Exactly solvable pieces for the spin-1 Heisenberg model on the rhombus-decorated body-centred cubic lattice

Spins 1 sit on the infinite body-centred cubic lattice with every bond replaced by two paths of two bonds. Its 3D cell has nine sites (A, B1 to B8), and B1(0,0,−1) is B1 shifted by (0,0,−1) cells. Each cell's 16 bonds are equivalent, with J = 1: A–B1, A–B1(0,0,−1), A–B2, A–B2(0,0,−1), A–B3, A–B3(1,0,0), A–B4, A–B4(−1,−1,−1), A–B5, A–B5(0,−1,0), A–B6, A–B6(0,−1,0), A–B7, A–B7(1,0,0), A–B8, A–B8(1,1,1).
H = Σ J Sᵢ·Sⱼ counts each bond once, with ħ = 1. Bound the ground-state energy per site, e.

Decimal bounds are rounded outwards (lower ones down, upper ones up). Gaps and percentages come from the printed numbers.

Let c be the mean of ⟨S·S⟩ over the bonds. There are 16/9 bonds per site, so e = (16/9)c. An operator inequality on a small piece, averaged over its symmetry copies, constrains c in any state. Minimizing e under such constraints gives a lower bound. A piece's sites are numbered as listed, and a sum of spins shares its letter with its quantum number.

Single bonds allow −2 ≤ c ≤ 1, so e ≥ −32/9, with the optimum c = −2.

Stars.
(a) On the 16-arm star {A, B1, B2, B3, B4, B5, B6, B7, B8, B1(0,0,−1), B2(0,0,−1), B3(1,0,0), B5(0,−1,0), B6(0,−1,0), B7(1,0,0), B4(−1,−1,−1), B8(1,1,1)}, K = S₂+…+S₁₇ and T = S₁+K give S₁·K = (1/2)T(T+1) − (1/2)K(K+1) − 1, with minimum −17 at (K, T) = (16, 15) (next −16 at (15, 14), then −15 at (14, 13)). Its 16 bonds give 16c ≥ −17, which the last optimum's −32 violates.
By (a), e = (1/9)(16c) ≥ −17/9, now at c = −17/16.

Complete multipartite pieces.
(b) On the square {A, A(1,0,0), B3(1,0,0), B7(1,0,0)} (opposite corners first), K = S₁+S₂, L = S₃+S₄ and T = K+L give K·L = (1/2)T(T+1) − (1/2)L(L+1) − (1/2)K(K+1), with minimum −6 at (K, L, T) = (2, 2, 0) (next −5 at (2, 2, 1)). Its four bonds give 4c ≥ −6, which the last optimum's −17/4 satisfies.
They gain nothing, as c = −17/16 still satisfies the one inequality kept for these pieces.

Trial states give upper bounds.
Put B1, B2, B3, B4, B5, B6, B7 and B8 down and A up in every cell. Then 16 of 16 bonds are antiparallel, so c = −1 and e ≤ −16/9 < −1.7777.
On each antiparallel bond, with i up and j down, now apply exp(−2iθ SˣᵢSʸⱼ), and write s = sin θ, u = cos θ. These gates commute, and a partner of spin S shortens a site's mean spin by u^(2S). Summing 2S over a site's partners gives m = 32 (A) and 4 (B1, B2, B3, B4, B5, B6, B7, B8). With g = uᵐ⁻¹, a gated bond's ⟨S·S⟩ is multiplied by gᵢgⱼ + s(gᵢ + gⱼ):
  c = −u³⁴ − su³ − su³¹
At s = 0.06, c ≈ −1.05695 and e ≤ −1.8790.

Each row keeps the pieces above it, except in the last column. Gaps run from the exact fractions above to the −1.8790 of the gated state, relative to its magnitude.
pieces added | inequalities kept for these pieces (the strongest for each left side) | e ≥ | gap | e ≥ from these and single bonds
single bonds | 2 | −3.5556 | 89% | −3.5556
stars | 1 | −1.8889 | 0.53% | −1.8889
complete multipartite pieces | 1 | −1.8889 | 0.53% | −2.6667
The last column also rests on:
  for complete multipartite pieces, e = (4/9)(4c) ≥ −8/3

So −1.8889 ≤ e ≤ −1.8790.